A stack of three layers of electrons and holes

Fermions with the Coulomb interaction fill parallel planes, each with density 1/(πr_s²) and a neutralizing background in that plane, with no tunnelling. In Hartree units, we bound the ground-state energy per particle, ε, for d = 6, 20 and 50.

Layer | Height z | Charge | r_s | Flavours | Principal masses
1 | 0 | −1 | 20 | 4 | 1, 5
2 | d | 1 | 20 | 2 | 1
3 | 2d | −1 | 15 | 4 | 1, 4

Bounds on ε are rounded outwards (lower ones down, upper ones up). Gaps and the trial's gain come from the printed numbers.

A layer with ν flavours has kinetic energy at least t = 1/(ν m r_s²), and its Fermi sea has the exchange energy −8/(3π√ν r_s), with m the masses' geometric mean and exchange reduced by the ellipse. From above, each layer is independently a sea, a polarized sea or a crystal (a polarized determinant of Gaussians on a triangular lattice). Let x be its share of the particles.

Layer | Share x | t | Exchange | Best state | Kinetic | Potential
1 | 9/34 | 0.000280 | −0.0204 | crystal | 0.00415 | −0.05139
2 | 9/34 | 0.00125 | −0.0300 | crystal | 0.00592 | −0.05065
3 | 16/34 | 0.000556 | −0.0275 | crystal | 0.00657 | −0.06753
So Σxt = 0.00067 and ε ≤ −0.0530.

From below (Onsager, Lieb–Narnhofer), smear each charge of layer i, and its background, over a ball of radius Rᵢ, and let zᵢⱼ be the layers' distances. By Newton's theorem that can only lower repulsion, and leaves attraction alone if Rᵢ + Rⱼ ≤ zᵢⱼ. The smeared energy is positive, once the self-energies 3x/(5R) are added. A sheet's potential is −2πn|z|, so unsmearing the backgrounds costs xᵢ⟨|zᵢⱼ + h − h′| − zᵢⱼ⟩/r_s,j² for each ordered pair of layers, h and h′ being heights in their balls. Within a layer that's 18xR/(35r_s²). For hollow shells 3/5 and 18/35 become 1/2 and 2/3.

d = 6 | 1 | 2 | 3
R | 3.7 | 2.3 | 3.7
R/r_s | 0.19 | 0.12 | 0.25
self-energy | 0.04293 | 0.06905 | 0.07631
own background | 0.00126 | 0.00078 | 0.00398
Opposite charges about touch for 1–2 (3.7 + 2.3 ≤ 6) and 2–3 (2.3 + 3.7 ≤ 6). No two layers' balls overlap. So ε ≥ 0.00067 − 0.18829 − 0.00602, which certifies −0.1937.

d = 20 | 1 | 2 | 3
R | 11.6 | 8.4 | 11.6
R/r_s | 0.58 | 0.42 | 0.77
self-energy | 0.01369 | 0.01891 | 0.02434
own background | 0.00395 | 0.00286 | 0.01248
Opposite charges about touch for 1–2 (11.6 + 8.4 ≤ 20) and 2–3 (8.4 + 11.6 ≤ 20). No two layers' balls overlap. So ε ≥ 0.00067 − 0.05694 − 0.01929, which certifies −0.0756.

d = 50 | 1 | 2 | 3
R | 21.6 | 21.6 | 16.2
R/r_s | 1.1 | 1.1 | 1.1
self-energy | 0.00735 | 0.00735 | 0.01743
own background | 0.00735 | 0.00735 | 0.01743
No two layers' balls overlap. So ε ≥ 0.00067 − 0.03213 − 0.03213, which certifies −0.0636.

ε ≥ | d = 6 | d = 20 | d = 50
equal shells | −0.1729 (R = 3) | −0.0722 (R = 10) | −0.0669 (R = 14.8)
unequal shells | −0.1641 | −0.0717 | −0.0662
unequal balls | −0.1937 | −0.0756 | −0.0636
best gap/0.0537, the trial's gain over Σxt | 207% | 35% | 20%